Zero-point energy of ⁹Be³²S⁺ from local energies

The ²Π state of ⁹Be³²S⁺, not rotating and with electron spin ignored, is modelled in cm⁻¹ on the whole line by

H = −6.138 d²/dx² + V, V = 28720y² + 1200y³ + 400y⁴, y = 1 − e⁻ˣ < 1.

Here x = 1.6(r − 1.861) for a bond length r in Å, and the reduced mass 7.0305 u gives the kinetic coefficient K = 6.138. V was fitted to CCSD(T)/def2-TZVPP energies from 1.59 to 2.29 Å (rms error 3 cm⁻¹ about its unrounded minimum) and made to keep a single well outside that range; the rounded numbers define H.

Enclose the lowest eigenvalue E₀, and test the spectroscopic formulas for ⁹Be³²S⁺ against it. All claims are about this model, not about experiment.

Bounds, including any figure marked "at least", are rounded outwards (lower ones down, upper ones up). Slacks and percentages come from the printed numbers.

Expanding, V = 28720(x² − 0.9582x³ + 0.5346x⁴ + …). Perturbation theory then gives levels Y₀₀ + ωₑ(v + ½) − ωₑxₑ(v + ½)², with ωₑ = 2√(6.138·28720) = 839.722240, ωₑxₑ = 5.645167 and Dunham's constant Y₀₀ = −0.002344.

A Morse curve D(y − η)² has levels (2v + 1)√(KD)(1 − η) − K(v + ½)². With D = 27834 and η = −0.0004, V minus that curve is about −0.004453 − 22.27y + 886y² + 1200y³ + 400y⁴, which is at least −0.15 (lowest at y = 0.012). So

E₀ ≥ √(6.138·27834)·1.0004 − 6.138/4 − 0.15 ≥ 411.8.

For A = d/dx + W(y), H = K A†A + U with U = V − KW² + K(1 − y)dW/dy, so E₀ ≥ min U. A linear W repeats the Morse comparison. A term wy² in W would cancel the 1200y³ at w ≈ 1.43, and keeps U bounded below for |w| < √(400/6.138) = 8.07. Take

W = −0.47911 + 68.4y + 1.429y²,
U ≈ 418.4302 + 0.001522y − 6.139y² + 0.09957y³ + 387.5y⁴.

U has minima 418.4057 at y = −0.089 and 418.4061 at y = 0.089, so E₀ ≥ 418.405. That removes 99% of the Morse bound's slack. It is still 0.042 under the best upper bound below, 418.447261. In an uncertified grid solution the discarded K⟨A†A⟩ accounts for 1.1×10⁻⁵ cm⁻¹, and the rest is the mean of U above the bound.

From above, take φ = exp(−67.93x − 68.4e⁻ˣ). Integrating by parts, 136.8⟨yⁿ⁺¹⟩ = (0.94 − n)⟨yⁿ⟩ + n⟨yⁿ⁻¹⟩, so ⟨y⟩ = 0.006871, ⟨y²⟩ = 0.0073069278, ⟨y³⟩ = 4.384×10⁻⁵ and ⟨y⁴⟩ = 0.0001596. The kinetic energy is 6.138·67.93/2, and

E₀ ≤ ⟨H⟩ ≈ 208.47717 + 209.85497 + 0.05261 + 0.06383, at most 418.4486.

The local energy Hφ/φ ≈ 418.48 − 25.19y + 2.999y² + 1200y³ + 400y⁴ has variance σ² = 3.2678. Also V ≥ 27800y², which puts E₁ above 1225. Temple's inequality, E₀ ≥ ⟨H⟩ − σ²/(E₁ − ⟨H⟩), then lowers ⟨H⟩ by 3.2678/(1225 − 418.4486) ≈ 0.00405, to E₀ ≥ 418.4445.

Now multiply φ by a polynomial F(y). Any positive ψ gives Barta's bound E₀ ≥ min Hψ/ψ, which is the factorization with W = −ψ′/ψ; a linear program chooses F for it. Temple's bound uses the F of lowest energy (Ritz's). Each slack is the distance below 418.447261, relative to the anharmonic shift |E₀ − ωₑ/2| = 1.41.

degree ≤ | Barta | slack | Temple | slack | Ritz (upper) | time
0 | −2927.0 | 237000% | 418.4445 | 0.20% | 418.4486 | 200 ms
2 | 413.0 | 386% | 418.4445 | 0.20% | 418.4486 | 400 ms
4 | 418.28 | 12% | 418.447254 | 0.00050% | 418.447262 | 400 ms
6 | 418.4415 | 0.41% | 418.447260 | 7.1×10⁻⁵% | 418.447261 | 700 ms
8 | 418.44704 | 0.016% | 418.447260 | 7.1×10⁻⁵% | 418.447261 | 1.3 s

Barta's certificate for degree ≤ 6 is F = 1 + 0.009222y + 0.003644y² − 0.4724y³ − 0.476y⁴ − 0.323y⁵ + 0.26y⁶. Its local energy dips to 418.44207 at y = −0.174, 418.44158 at y = −0.019 and 418.44158 at y = 0.125, while φ has an rms width of 0.085 in y. Sturm's theorem shows that neither F nor (H − 418.4415)(Fφ)/φ has a root with y ≤ 1.

Barta's bound passes Temple's for φ alone at degree 8. For ⁹Be³²S⁺ the best enclosure is 418.447260 ≤ E₀ ≤ 418.447261 cm⁻¹. Hence ωₑ/2 = 419.86 is too high by at least 1.4, ωₑ/2 − ωₑxₑ/4 = 418.44983 is too high by at least 0.0025 and ωₑ/2 − ωₑxₑ/4 + Y₀₀ = 418.447484 is too high by at least 0.00022.

Gaps and ratios use the printed bounds unless stated. Intermediate decimals and uncertified values are each rounded from full precision. The final lower bound is the table's at degree 6, and the worked certificates are lower rungs.